Stretching zero-point energy of chlorocyclopropane

Consider the 5 bonds to hydrogen of chlorocyclopropane (SMILES ClC1CC1), leaving out all other motion: 1 is C–H (1.093 Å, a = 1.95 Å⁻¹); 2 and 3 are C–H (1.093 Å, a = 1.93 Å⁻¹); 4 and 5 are C–H (1.094 Å, a = 1.93 Å⁻¹). With Δrᵢ a bond's extension and aᵢ its Morse parameter, let xᵢ = aᵢΔrᵢ ∈ ℝ, pᵢ = −i∂/∂xᵢ and yᵢ = 1 − exp(−xᵢ). Wilson's kinetic matrix and B3LYP/def2-SVP force constants, rounded and without couplings under 0.4%, give symmetric matrices g and f. In cm⁻¹, H = p·gp + y·fy, with

p·gp = 68.9p₁² + 67.5(p₂² + p₃² + p₄² + p₅²) − 4.4(p₂p₄ + p₃p₅),
y·fy = 36800y₁² + 37700(y₂² + y₃²) + 37300(y₄² + y₅²).

Bound its lowest eigenvalue E. All claims are about this model, not about experiment.

Bounds, including any figure marked "at least", are rounded outwards (lower ones down, upper ones up); within lower bounds, ε and d·η/2 are rounded up, and the bonds' energies down, while the full N is shrunk slightly. The percentages below come from the printed numbers.

Uncoupled, each bond would be a Morse oscillator with energy √(gᵢᵢfᵢᵢ) − gᵢᵢ/4, in all 1575.1066 + 2·1578.3523 + 2·1569.8669 = 7871.5450. Since |2gᵢⱼpᵢpⱼ| ≤ ε(gᵢᵢpᵢ² + gⱼⱼpⱼ²) for ε = |gᵢⱼ|/√(gᵢᵢgⱼⱼ), and likewise for f, paying for the cross terms leaves the shares (1, 0.967, 0.967, 0.967, 0.967) of the gᵢᵢ and (1, 1, 1, 1, 1) of the fᵢᵢ. So E ≥ 1575.1 + 2·1552.36 + 2·1544.02 = 7767.86, and with one quantum in bond 4 the next level is at least 10758.

Completing a square with any vector field F(x) gives p·gp ≥ div F − F·g⁻¹F. Take F = N(y − η) for a matrix N with diagonal d, so that div F = Σdᵢ(1 − yᵢ), and put η = f⁻¹d/2. What remains is a quadratic form, and

E ≥ tr N − d·η/2 whenever f − Nᵀg⁻¹N ⪰ 0.

For N = diag(1592.3, 1569, 1569, 1560.6, 1560.6) that matrix has the pivots 1.46, 1190, 1190, 4.07, 4.07, and E ≥ 7851.5 − 82.53. The choice N = √(gf) makes the matrix vanish. Its trace is half the sum of the harmonic frequencies 3129.0, 3129.0, 3184.7, 3234.1, 3234.1, which before their rounding is at least 7955.4247. It has d = (1592.33, 1595.02, 1595.02, 1586.53, 1586.53) and η = (0.0216, 0.0212, 0.0212, 0.0213, 0.0213), whose unrounded values give d·η/2 ≤ 84.7071. A rounded version that passes the test exactly is N = [1592.33, 0, 0, 0, 0; 0, 1595.01, 0, −25.79, 0; 0, 0, 1595.01, 0, −25.79; 0, −26.07, 0, 1586.52, 0; 0, 0, −26.07, 0, 1586.52], which gives 7870.683.

From above, take the product of exp(−bᵢ(1 − mᵢ)xᵢ + bᵢyᵢ), with b = (23.11, 23.63, 23.63, 23.51, 23.51) and means ⟨y⟩ = m = (0.0216, 0.0212, 0.0212, 0.0213, 0.0213). Its energy is 3893.277 (kinetic) + 3893.366 (variances) + 84.902 (m·fm). Ritz's method multiplies it by polynomials in y. Each distance below is to the best opposite bound, 7870.723646 or 7870.723648, relative to the anharmonic correction 84.7071.

method | bound | distance | time
N diagonal | ≥ 7768.97 | 120% | 30 ms
N on bonds that meet (9 entries) | ≥ 7870.7176 | 0.0071% | 20 ms
N full (25 entries) | ≥ 7870.7176 | 0.0071% | 3 ms
degree 0 (1 function) | ≤ 7871.55 | 0.98% | 20 ms
degree 2 (21 functions) | ≤ 7870.736 | 0.015% | 20 ms
degree 4 (126 functions) | ≤ 7870.723658 | 1.4×10⁻⁵% | 40 ms
degree 6 (462 functions) | ≤ 7870.723648 | 2.4×10⁻⁶% | 40 ms

Temple's inequality, with the variance 0.0007488 at degree 6 and the next level's bound 10758, gives E ≥ 7870.723646. That beats the full N. So 7870.723646 ≤ E ≤ 7870.723648 for chlorocyclopropane, and the uncoupled value is too high by at least 0.82.

Forcing some entries of N to zero, and maximizing its trace again, shows what the 5 kinds of pair with the largest |NᵢⱼNⱼᵢ| are worth; the loss is the fall in the lower bound. Couplings are relative to the geometric mean of the diagonal, and the correlation of the y's is the Ritz state's.

pairs | bonds | in g | in f | correlation | loss
(2,4) (3,5) | C–H, C–H | −0.033 | 0 | −0.016 | 100
(1,2) (1,3) | C–H, C–H | 0 | 0 | 0.000 | <0.3
(1,4) (1,5) | C–H, C–H | 0 | 0 | 0.000 | <0.3
(2,3) | C–H, C–H | 0 | 0 | 0.000 | <0.3
(2,5) (3,4) | C–H, C–H | 0 | 0 | 0.000 | <0.3

For other masses, recalculate the full N, and the Ritz value at degree 6 with b and m adapted to the new g. A deuteron on bond 1 makes g₁₁ = 37.12 and 7455.0978 ≤ E ≤ 7455.1039. A deuteron on bond 2 makes g₂₂ = 36.37 and 7453.9946 ≤ E ≤ 7454.0017. A deuteron on bond 4 makes g₄₄ = 36.37 and 7456.2519 ≤ E ≤ 7456.2590. In this model deuterium therefore prefers bond 2 (C–H), by at least 1.0 cm⁻¹.

Gaps and ratios use the printed bounds unless stated. Intermediate decimals and uncertified values are each rounded from full precision. The final lower bound is from Temple's inequality. The rounded N that is printed proves less.